How a Zeeman field on C3 polarizes the rest of 1,4-dihydropyrazine

1,4-Dihydropyrazine, C₄H₆N₂, is the planar ring NH–CH–CH–NH–CH–CH, numbered 1 to 6 in that order. The ring atoms lie on a circle in the yz plane, with z pointing from its centre to N1 and numbers increasing from +z towards +y, and outside bonds are radial. Its bonds, and their symmetric copies, are N1–C2 = 1.41, C2–C3 = 1.35, N–H = 1.01 and C–H = 1.09 Å. Ĥ is the Coulomb Hamiltonian of 8 π electrons (36 more are frozen) in 6 orbitals: π₁² π₂² π₃² π₄² of Hartree–Fock (RHF) in cc-pVDZ, and the 2 virtual π combinations closest to the STO-3G space. Its rounded integrals define a finite-basis problem, not the continuum one. Energies are in Eh, with totals counted from E(RHF) = −263.808 Eh. The Fock levels are π₁ −0.551 (25% each on N1 and N4), π₂ −0.456 (42% each on N1 and N4), π₃ −0.362, π₄ −0.208 (25% each on N1 and N4), π₅ 0.277 and π₆ 0.390. Percentages are uncertified weights of orbitals on atoms and, below, of vectors in excitations i → a of the RHF determinant (only the largest are listed).

ψ is the lowest of 33 ¹Ag states (in D₂h), with energy E₀. Let O_b be the π spin S_z on atom b, in Löwdin-orthogonalized projections of the valence STO-3G functions. Adding −εO_a to Ĥ, where a is C3, changes ⟨O_b⟩ by εR_b to first order. Bound R_b, first when b is C6. Bounds are rounded outwards. Widths are taken from the printed bounds; other table entries, intermediate steps and diagnostics use unrounded values.

As an exception, the self-response's ratio to the uncoupled one comes from the printed numbers. Its range is rounded outwards.

R_b = 2⟨f|K⁻¹|g⟩, where K = Ĥ − E₀, and f and g are O_aψ and O_bψ, both triplets. An untimed diagonalization, then verified, supplies ψ and the gap in K ⪰ Δ for each symmetry in which f has a part:
symmetry | states | lowest state | Δ | f consists of | ‖f‖ | ‖g‖ | ⟨f, g⟩
³Ag | 23 | 86% π₂ → π₆ | 0.542 | 94% π₂ → π₆ | 0.0656 | 0.0656 | 0.0043
³B₃g | 28 | 82% π₄ → π₅ | 0.164 | 43% π₃ → π₆ and 29% π₄ → π₅ | 0.2774 | 0.2774 | 0.0769
³B₁u | 26 | 47% π₄ → π₆ | 0.210 | 53% π₃ → π₅ and 23% π₄ → π₆ | 0.2774 | 0.2774 | −0.0769
³B₂u | 28 | 45% π₄² → π₅ π₆ | 0.388 | 93% π₂ → π₅ | 0.0715 | 0.0715 | −0.0051

For any x and y, with residuals r = f − Kx and s = g − Ky, J = ⟨f, y⟩ + ⟨x, s⟩ is off by ⟨r|K⁻¹|s⟩. As ‖2K⁻¹ − 1/Δ‖ ≤ 1/Δ, R_b lies in 2J + (⟨r, s⟩ ± ‖r‖‖s‖)/Δ, summed over symmetries (Barnsley–Robinson). With x = y = 0 this is (0.004306 ± 0.06562×0.06562)/0.542 + (0.07693 ± 0.2774×0.2774)/0.164 + (−0.07693 ± 0.2774×0.2774)/0.210 + (−0.005118 ± 0.07154×0.07154)/0.388 ≈ [−0.76, 0.96]. Taking x = f/ω, with f's mean excitation energy ω = 0.549, 0.253, 0.252 and 0.454, and y likewise, gives −0.0085 + (2.032×10⁻⁵ ± 0.004507×0.004507)/0.542 + (0.01935 ± 0.1391×0.1391)/0.164 + (−0.01748 ± 0.1322×0.1322)/0.210 + (−7.012×10⁻⁵ ± 0.008374×0.008374)/0.388 ≈ [−0.18, 0.23]. Later rows make J stationary in larger spaces: the span of O_cψ over all atoms c, or excitations of the determinant. Widths are relative to the uncertified R_b = 0.0573.
x and y | dimension | ms | 2J | centre shift | ± | R_b | relative width | R_a
x = y = 0 | 0 | 2 | 0 | 0.098 | 0.857 | [−0.76, 0.96] | 3000% | [0.00, 1.72]
x ∝ f, y ∝ g | 4 | 2 | −0.009 | 0.035 | 0.201 | [−0.18, 0.23] | 716% | [1.25, 1.66]
span of all O_cψ | 5 | 3 | −0.07 | 0.109 | 0.127 | [−0.09, 0.17] | 454% | [1.31, 1.58]
singles | 8 | 2 | 0.041 | 0.099 | 0.517 | [−0.38, 0.66] | 1820% | [1.24, 2.28]
up to doubles | 42 | 2 | 0.043 | 0.093 | 0.488 | [−0.36, 0.63] | 1730% | [1.25, 2.24]
up to triples | 90 | 2 | 0.05726 | 0.00045 | 0.00175 | [0.0559, 0.0595] | 6.3% | [1.4570, 1.4606]

The 5 vectors made from the correlated ψ give an interval 3.8 times narrower than the 42 excitations of the determinant.

For all atoms, beside the uncertified sum over uncoupled RHF orbitals:
b | bonds from C3 | ⟨f, g⟩ | uncoupled | x ∝ f, y ∝ g | span of all O_cψ | up to triples | first of all the trial spaces to fix the sign
C3 | 0 | 0.1633 | 0.365 | [1.25, 1.66] | [1.31, 1.58] | [1.4570, 1.4606] | x ∝ f, y ∝ g
C2 | 1 | −0.1444 | −0.319 | [−1.59, −1.17] | [−1.50, −1.24] | [−1.3835, −1.3799] | x ∝ f, y ∝ g
N4 | 1 | −0.0062 | −0.006 | [0.014, 0.081] | [0.054, 0.069] | [0.0615, 0.0628] | x ∝ f, y ∝ g
N1 | 2 | −0.0110 | −0.033 | [−0.144, −0.077] | [−0.132, −0.117] | [−0.1259, −0.1245] | x ∝ f, y ∝ g
C5 | 2 | −0.0008 | −0.006 | [−0.25, 0.17] | [−0.19, 0.08] | [−0.0735, −0.0700] | up to triples
C6 | 3 | −0.0008 | −0.001 | [−0.18, 0.23] | [−0.09, 0.17] | [0.0559, 0.0595] | up to triples

Alternation of the sign with the number of bonds provably fails at N4, N1, C5 and C6. The uncoupled estimate has the wrong sign at N4 and C6. By the best bounds on R_a, the self-response is 3.99 to 4.01 times the uncoupled one.